Lowest subband of a pair of parallel wires with 250 meV barriers

In this cross-section the outer rectangles reach to infinity. The inner columns are 6, 8 and 3 nm wide, and the inner row is 4 nm high.

  1    2    3    4    5
  6   [7]   8   [9]  10
 11   12   13   14   15

Brackets mark the well material, with V = 0 and effective mass m = 0.067. Elsewhere V = 250 meV and m = 0.092. Bound the lowest level E of −∇·c∇ + V in the plane, where c = (38.1/m) meV·nm². Then bound the probabilities of some well-occupied rectangles.

Bounds, including those on probabilities, are rounded outwards (lower ones down, upper ones up). Gaps and the probabilities' ranges come from the printed bounds.

In meV and nm, c = 568.7 in the well and 414.1 outside. Motion along any one column or row costs at least that line's one-dimensional lowest level ε.

line | well widths | ε ≥
column 1, 6, 11 | no well | 250
column 2, 7, 12 | 4 nm | 96.2
column 3, 8, 13 | no well | 250
column 4, 9, 14 | 4 nm | 96.2
column 5, 10, 15 | no well | 250
row 1, 2, 3, 4, 5 | no well | 250
row 6, 7, 8, 9, 10 | 6 nm and 3 nm | 61
row 11, 12, 13, 14, 15 | no well | 250

With ε as the potential along the other axis, and the smaller c throughout, the adiabatic bound is E ≥ 141.7 by columns and 139.4 by rows. Hard walls around a 6×4 nm rectangle give E ≤ 568.7×13π²/144 ≤ 506.8, too high to show binding.

Hersch's method gives each shared border its own number p, and adds p∫ψ² over that border to the energy on one side and −p∫ψ² on the other, which changes nothing in total. Each rectangle then separates into intervals with these Robin coefficients at their ends (c∂ψ/∂n + pψ = 0), and E is at least the lowest rectangle's level. The table gives each interval's two coefficients and its ground state, with rounded constants and coordinates measured within the rectangle, and adds up the exact levels, each rounded down.

rectangle | x ends: ground state | y ends: ground state | level ≥
1 | (open, −152): exp(0.367x) | (−136, open): exp(−0.328y) | 250 − 55.8 − 44.7 = 149.5
2 | (152, 150): cos(0.296x − 0.89) | (−238, open): exp(−0.575y) | 250 + 36.3 − 136.8 = 149.5
3 | (−150, 158): sinh(0.362(8−x) + 1.8) | (−138, open): exp(−0.333y) | 250 − 54.4 − 46.0 = 149.6
4 | (−158, 152): cosh(0.383(3−x) + 1.9) | (−128, open): exp(−0.309y) | 250 − 60.9 − 39.6 = 149.5
5 | (−152, open): exp(−0.367x) | (−136, open): exp(−0.328y) | 250 − 55.8 − 44.7 = 149.5
6 | (open, −254): exp(0.613x) | (136, 136): cos(0.366y − 0.73) | 250 − 155.8 + 55.4 = 149.6
7 | (254, 254): cos(0.318x − 0.95) | (238, 238): cos(0.402y − 0.80) | 57.3 + 92.1 = 149.4
8 | (−254, −96): cosh(0.613(8−x) − 0.40) | (138, 138): cos(0.368y − 0.74) | 250 − 155.9 + 56.0 = 150.1
9 | (96, 254): cos(0.408x − 0.39) | (128, 128): cos(0.312y − 0.62) | 94.5 + 55.4 = 149.9
10 | (−254, open): exp(−0.613x) | (136, 136): cos(0.366y − 0.73) | 250 − 155.8 + 55.4 = 149.6
11 | (open, −152): exp(0.367x) | (open, −136): exp(0.328y) | 250 − 55.8 − 44.7 = 149.5
12 | (152, 150): cos(0.296x − 0.89) | (open, −238): exp(0.575y) | 250 + 36.3 − 136.8 = 149.5
13 | (−150, 158): sinh(0.362(8−x) + 1.8) | (open, −138): exp(0.333y) | 250 − 54.4 − 46.0 = 149.6
14 | (−158, 152): cosh(0.383(3−x) + 1.9) | (open, −128): exp(0.309y) | 250 − 60.9 − 39.6 = 149.5
15 | (−152, open): exp(−0.367x) | (open, −136): exp(0.328y) | 250 − 55.8 − 44.7 = 149.5

Hence E ≥ 149.4, set by rectangle 7. Subdividing tightens this. Each row below uses the optimal p on its grid for the lower bound, and Rayleigh–Ritz with piecewise biquadratic functions for the upper one. Those end in exponential tails.

parts per inner side | per open side | numbers p | lower | upper | gap/upper | time
1 | 1 | 22 | 149.5 | 152.5 | 2.0% | 8 ms
2 | 2 | 104 | 149.77 | 150.40 | 0.42% | 20 ms
4 | 4 | 448 | 149.90 | 150.05 | 0.10% | 50 ms
8 | 8 | 1856 | 149.959 | 149.994 | 0.023% | 0.2 s
16 | 17 | 8068 | 149.9784 | 149.9867 | 0.0055% | 1.1 s

Against 149.9867, the adiabatic 141.7 is 5.5% too low, Hersch's 149.4 is 0.39% too low, and the hard-wall value is 3.38 times as high.

Add a potential ±v where the ground state has probability P. As a trial state it gives E(±v) ≤ E ± vP, so with E ≤ 149.9867, Hersch's lower bounds on E(+v) and E(−v) confine P.

place | v | E(+v) ≥ | E(−v) ≥ | proved range of P | best trial state
7 | 5 | 153.4262 | 146.4657 | 68.7% to 70.5% | 69.6%
2 | 5 | 150.4087 | 149.4983 | 8.4% to 9.8% | 9.1%
8 | 5 | 150.1741 | 149.7390 | 3.7% to 5.0% | 4.4%
6 | 5 | 150.1738 | 149.7394 | 3.7% to 5.0% | 4.3%
the barrier | 5 | 151.4654 | 148.4267 | 29.5% to 31.2% | 30.4%